A moment bootstrap for the attractive Hubbard model on a two-dimensional net with triangles, 8-rings and three sites per cell at n = 13/9

Spin-½ electrons move on an infinite two-dimensional lattice with sites A, B and C in each cell. Each cell's bonds, with the far end's cell offset in brackets, are of three types:
  α: A–B, B–A(1,1)
  β: B–C, C–B(0,1)
  γ: A–A(1,1)
Coordination numbers are 4 for A and B, and 2 for C.

  H = −Σ_bonds t T_ij + Σ_sites U d_i,

with T_ij = Σ_σ (c†_iσ c_jσ + h.c.), n_i = n_i↑ + n_i↓ and d_i = n_i↑ n_i↓. Here t = 1 and U = −4. There are n = 13/9 electrons per site, or 13/3 per cell, and e is the ground-state energy per site. Which families of operators raise the lower bound on e most?

Bounds on e are rounded outwards (lower ones down, upper ones up). Gaps and percentages come from the rounded bounds.

For any operators O_a, the matrix ⟨O_a† O_b⟩ is positive semidefinite. The expectation values (moments) of a ground state averaged over the symmetries of H obey this. So the least energy of all symmetric moments that do, and that have the given density, is a lower bound, which a sum of squares certifies. Sites are named by position, so B10 is site B of cell (1,0). The equations of motion
  [c↑(A11), H] = −[c↑(A00) + c↑(B00) + c↑(B11) + c↑(A22)] − 4 n↓(A11) c↑(A11),
  [c↑(B01), H] = −[c↑(C00) + c↑(A01) + c↑(C01) + c↑(A12)] − 4 n↓(B01) c↑(B01),
  [c↑(C00), H] = −[c↑(B00) + c↑(B01)] − 4 n↓(C00) c↑(C00)
suggest which O to try.

Positive density matrices on single bonds, kept throughout, give e ≥ −4.3631. At that optimum the amplitudes g = ⟨c†_i↑ c_j↑⟩ around site A have Σg² = 2 × 0.3525² + 2 × 0.3912² ≈ 0.555, above Pauli's limit ⟨n↑⟩(1 − ⟨n↑⟩) = 0.575 × 0.425 ≈ 0.244. Operators are taken from windows: those of radius 0 to 2, counted in bonds, around the site B00 hold 1, 5 and 11 sites. Taking as O every c_i and c†_i in the largest window gives −3.9247. That optimum has Σg² = 2 × 0.1795² + 2 × 0.1869² ≈ 0.134. The site is empty, spin up, spin down or doubly occupied with probabilities 0.354, 0.0245, 0.0245 and 0.597, for which Cauchy–Schwarz allows 0.0245(√0.354 + √0.597)² ≈ 0.046, so no state has these moments. Adding b_iσ = (2n_i,−σ − 1)c_iσ gives −3.6062. With windows of radius 0, 1 and 2 this bound is −4.3631, −3.7567 and −3.6062.

Upper bounds come from trial states. Uncorrelated sites, filled at random so as to minimize just the on-site terms, have energy −26/9. A BCS state (on-site pair amplitudes up to 0.36) gives e ≤ −3.4386. Separate strips holding 9/10 of the bonds, in matrix-product states of bond dimension 120, give e ≤ −3.4388. A gap is the distance from a lower bound to −3.4388, relative to the energy −26/9 + 3.4388 ≈ 0.5499 gained over the uncorrelated sites.

Each round now tries every remaining family and keeps the best. One-site operators fill the window of radius 2, and the others that of radius 1, which has 5 bonds. Here a pair i, j is a bond; a triple i, j, k is any three connected sites; l is two bonds from i; ñ_i = n_i − 1; S is the spin. Adjoints and all spin components are included. The 4-site ρ is the density matrix of the sites A00 B00 C00 A11. A ground state also has ⟨[H, O]⟩ = 0, which is tried for number-conserving O of low degree whose equation needs no new moments. Each entry is the rise of the rounded lower bound, in percent of the distance 0.1674 from −3.6062 to the upper bound, and 0 stands for anything under 0.05.
family | new moments at first | round 1 | round 2 | round 3 | round 4 | round 5 | round 6
{n_i, n_i², S_i, c†_i c_j} | 136 | 0.4 | 0 | 0.1 | 0 | 0 | 0
{c_i c_i, c_i c_j} | 43 | 0 | 0 | 0 | 0 | 0 | 0.1
ñ_i c_j | 77 | 15.4 | kept | kept | kept | kept | kept
S_i c_j | 80 | 12.2 | 4.1 | 4.6 | kept | kept | kept
c†_i c_j c_j | 79 | 2.0 | 6.5 | kept | kept | kept | kept
S_i S_j | 8 | 0 | 0 | 0 | 0 | 0 | 0
ñ_i ñ_j | 7 | 0 | 0 | 0 | 0 | 0 | 0
S_i b_j | 80 | 0.7 | 2.2 | 0.7 | 1.1 | 0.5 | 0.5
c_i c_j c_k | 54 | 0 | 0 | 0 | 0 | 0 | 0
c_i c_l | 12 | 0 | 0 | 0 | 0 | 0 | 0
S_i c_l | 63 | 0 | 0.1 | 0.1 | 0.5 | 0.4 | 0.4
S_i S_l | 9 | 0 | 0 | 0 | 0 | 0 | 0
4-site ρ | 486 | 1.1 | 1.3 | 1.3 | 1.9 | kept | kept
⟨[H, O]⟩ = 0 | 0 | 1.3 | 0.5 | 0.4 | 1.0 | 1.4 | kept
Once ñ_i c_j is in, the gain from c†_i c_j c_j grows from 2.0% to 6.5%. Once ñ_i c_j is in, the gain from S_i b_j grows from 0.7% to 2.2%. Most of what S_i b_j offered in round 2 is also supplied by c†_i c_j c_j.

In the ladder each row adds to those above it. The last columns are some uncertified means at one optimum. Sums and limits use their unrounded values.
added | moments | largest matrix | seconds for this solve alone | lower bound | gap | d_i on A | d_i on B | d_i on C | T_ij on α | T_ij on γ | Σg² | its Cauchy–Schwarz limit
bonds only | 34 | 4 | <0.1 | −4.3631 | 168% | 0.446 | 0.551 | 0.848 | 1.410 | 1.565 | 0.555 | 0.190
c_i | 50 | 11 | <0.1 | −3.9247 | 88% | 0.597 | 0.615 | 0.834 | 0.718 | 0.748 | 0.134 | 0.046
b_i | 90 | 22 | <0.1 | −3.6062 | 30% | 0.560 | 0.546 | 0.805 | 0.640 | 0.641 | 0.102 | 0.147
ñ_i c_j | 167 | 32 | 0.1 | −3.5805 | 26% | 0.548 | 0.542 | 0.808 | 0.631 | 0.650 | 0.103 | 0.151
c†_i c_j c_j | 248 | 42 | 0.1 | −3.5697 | 24% | 0.546 | 0.548 | 0.798 | 0.608 | 0.656 | 0.100 | 0.152
S_i c_j | 335 | 52 | 0.2 | −3.5620 | 22% | 0.553 | 0.550 | 0.791 | 0.595 | 0.639 | 0.095 | 0.150
4-site ρ | 735 | 52 | 2 | −3.5589 | 22% | 0.561 | 0.544 | 0.787 | 0.590 | 0.628 | 0.093 | 0.149
⟨[H, O]⟩ = 0 | 735 | 52 | 2 | −3.5566 | 21% | 0.565 | 0.536 | 0.785 | 0.592 | 0.618 | 0.091 | 0.151
S_i b_j | 782 | 62 | 2 | −3.5557 | 21% | 0.563 | 0.536 | 0.787 | 0.595 | 0.618 | 0.092 | 0.152
all the others at once | 1074 | 72 | 3 | −3.5549 | 21% | 0.563 | 0.535 | 0.788 | 0.594 | 0.618 | 0.092 | 0.151
A spin with four neighbours has Σ_j S_i·S_j ≥ −1.5. In the row 'c_i', site A holds a spin with probability 0.049, which allows −0.074, yet the sum is −0.147. The later rows respect this to 0.01 at that site.

From the bound −3.5557 after round 6, leaving out c_i costs 0.1085; b_i costs 0.0584; c†_i c_j c_j costs 0.0104; S_i c_j costs 0.0089; ñ_i c_j costs 0.0059; 4-site ρ costs 0.0030; ⟨[H, O]⟩ = 0 costs 0.0023; S_i b_j costs 0.0009.

The gap 0.1161 of the best bound splits among the terms of H by the difference of their uncertified means:
term | coefficient per site | mean in the bound | in the best trial state | part of the gap
d_i on A | −4/3 | 0.5626 | 0.4866 | 0.101
d_i on B | −4/3 | 0.5352 | 0.5584 | −0.031
d_i on C | −4/3 | 0.7885 | 0.8683 | −0.106
T_ij on α bonds | −2/3 | 0.5941 | 0.6236 | −0.020
T_ij on β bonds | −2/3 | 0.6565 | 0.4043 | 0.168
T_ij on γ bonds | −1/3 | 0.6183 | 0.6078 | 0.004

Result: −3.5549 ≤ e ≤ −3.4388, a gap of 21%.